A lower bound from overlapping impurity models for an 11-site piece of the triangular lattice in the Hubbard model

The sites, with one orbital each, lie on a triangular grid:

 1   2   3   4   5   6
   7   8   9      10
        11

The 17 nearest-neighbour bonds are 1–2–3–4–5–6, 7–8–9, 1–7, 2–7, 2–8, 3–8, 3–9, 4–9, 5–10, 6–10, 8–11 and 9–11. The Hamiltonian is H = −t Σ hᵢⱼ + U Σ nᵢ↑nᵢ↓, where hᵢⱼ = Σσ (c†ᵢσ cⱼσ + h.c.) hops along a bond. Here t = −1 and U = 1, so energies are in units of |t|.

We bound E₀, the lowest energy of this finite lattice model with 11 electrons, by writing H as small impurity models plus free electrons.

Bounds are rounded outwards (lower ones down, upper ones up). Gaps and their percentages come from the printed numbers.

The one-electron levels are −2.045, −1.776, −1.669, −1 (twice), −0.673, −0.101, 0.689, 1.751, 2.233 and 3.590, so 11 free electrons leave an open shell, with one in the orbital at −0.673. The best determinant found gives −12.880 and a Lanczos vector of spin 1/2 over 213,444 determinants gives E₀ ≤ −13.032. The difference, 0.152, serves as the correlation energy.

Let P be the spin-summed density matrix of free electrons at a temperature τ. For τ = 0.5, the best of seven tried for single sites, the chemical potential is −0.39 and the occupations, each rounded from its full value, are 1.93, 1.88, 1.86, 1.54 (×2), 1.28, 0.72, 0.21, 0.03, 0.01 and under 0.01. In P, site i is tied to just one other orbital, its bath fᵢ ∝ Σ Pᵢⱼcⱼ over j ≠ i. Since n↑n↓ = 0.5(n − 1)² + 0.5(n − 1), we take from H, for each site, the two-orbital piece 0.5(nᵢ − 1)² − vΣσ(c†ᵢσfᵢσ + h.c.) + a(nᵢ − 1) + b(Σσ f†ᵢσfᵢσ − 1), with fᵢ normalized. What remains has no interaction, and the lowest energies of all the parts add up to a lower bound, although the fᵢ overlap. A piece's lowest energy is taken over all electron numbers. Below, fᵢ is row i of 100P, rounded and without its smallest entries, for the first of the equivalent sites; v, a and b are tuned; and the slack is the piece's mean in the symmetry-averaged trial state less its bound.

sites | fᵢ ∝ | v | a | b | energy ≥ | slack
1 | −48c₇ − 42c₂ + 14c₈ + 12c₃ − 5c₄ + 4c₉ − 3c₅ + 3c₁₁ | 0.26 | 0.44 | 0.18 | −0.3507 | 0.063
2 | −43c₃ − 42c₁ − 39c₇ − 34c₈ + 16c₁₁ + 15c₉ + 8c₄ + 3c₅ | 0.39 | 0.23 | 0.41 | −0.5874 | 0.053
3 | −43c₂ − 42c₄ − 34c₉ − 30c₈ + 22c₁₁ + 14c₇ + 12c₁ + 5c₅ + 3c₆ + 3c₁₀ | 0.38 | 0.4 | 0.33 | −0.5517 | 0.029
4 | −49c₅ − 42c₃ − 42c₉ + 17c₈ + 15c₁₁ + 10c₆ + 10c₁₀ + 8c₂ + 6c₇ − 5c₁ | 0.5 | 0.6 | 0.42 | −0.7904 | 0.020
5 | −49c₄ − 45c₆ − 45c₁₀ + 7c₈ + 5c₃ − 5c₇ − 3c₁ + 3c₂ + 3c₉ | 0.39 | 0.28 | 0.38 | −0.5724 | 0.056
6, 10 | −54c₁₀ − 45c₅ + 10c₄ − 4c₈ + 4c₉ + 3c₃ − 3c₁₁ | 0.41 | 0.24 | 0.43 | −0.6209 | 0.031
7 | −48c₁ − 39c₂ − 36c₈ + 14c₃ + 9c₉ + 6c₄ − 5c₅ | 0.35 | 0.27 | 0.32 | −0.4942 | 0.059
8 | −46c₁₁ − 36c₇ − 34c₂ − 33c₉ − 30c₃ + 17c₄ + 14c₁ + 7c₅ − 4c₆ − 4c₁₀ | 0.29 | 0.14 | 0.28 | −0.3919 | 0.065
9 | −49c₁₁ − 42c₄ − 34c₃ − 33c₈ + 15c₂ + 9c₇ + 4c₁ + 4c₆ + 4c₁₀ + 3c₅ | 0.37 | 0.19 | 0.39 | −0.5494 | 0.055
11 | −49c₉ − 46c₈ + 22c₃ + 16c₂ + 15c₄ + 3c₁ − 3c₆ − 3c₁₀ | 0.33 | 0.43 | 0.27 | −0.4713 | 0.042

The 11 pieces add up to at least −6.0012. H's one-body matrix less theirs has eigenvalues e = −1.9667, −1.6869, −1.6035, −0.9497, −0.8657, −0.7736, −0.7703, −0.7343, −0.0457, 0.2553 and 1.8412, and the remainder is Σ e(n − 1) over those orbitals. With 11 electrons Σ e(n − 1) is at least −7.619, so E₀ ≥ −7.619 − 6.0012 = −13.6202. The 11 pieces' slacks add up to 0.504, which is 86% of the 0.5882 between this and the upper bound.

With P unrounded, τ sets how far the baths reach. A piece can also be a bond with its baths (orthogonalized to it and each other), any one-body terms and tuned shares of U. Each bound is found and verified in about 0.3 s for sites and 2.1 s for bonds, and gaps are shares of the correlation energy.

τ | neighbours' share of Σ Pᵢⱼ², i ≠ j | E₀ ≥ from 11 sites | gap | E₀ ≥ from 17 bonds | gap
0.1 | 81% | −13.639 | 399% | −13.249 | 143%
0.2 | 84% | −13.604 | 376% | −13.251 | 144%
0.3 | 87% | −13.598 | 372% | −13.267 | 155%
0.5 | 92% | −13.587 | 365% | −13.294 | 172%
0.7 | 95% | −13.596 | 371% | −13.306 | 180%
1 | 97% | −13.603 | 376% | −13.318 | 188%
2 | 99.7% | −13.627 | 391% | −13.337 | 201%

Without baths, the bounds and gaps are −15.328 (1511%) for sites, −14.863 (1205%) for bonds, −13.911 (578%) for triples and −13.474 (291%) for connected sets of four. At best, −13.249 ≤ E₀ ≤ −13.032. At other U, the best of those temperatures give:

U | best determinant | E₀ ≤ | τ | E₀ ≥ from sites | gap | τ | E₀ ≥ from bonds | gap
0.5 | −14.2605 | −14.2977 | 0.2 | −14.5533 | 687% | 0.1 | −14.3778 | 215%
2 | −10.158 | −10.778 | 1 | −11.884 | 178% | 0.7 | −11.351 | 92%
4 | −5.957 | −7.397 | 2 | −9.471 | 144% | 1 | −8.456 | 74%
8 | −3.007 | −4.105 | 2 | −6.637 | 231% | 2 | −5.213 | 101%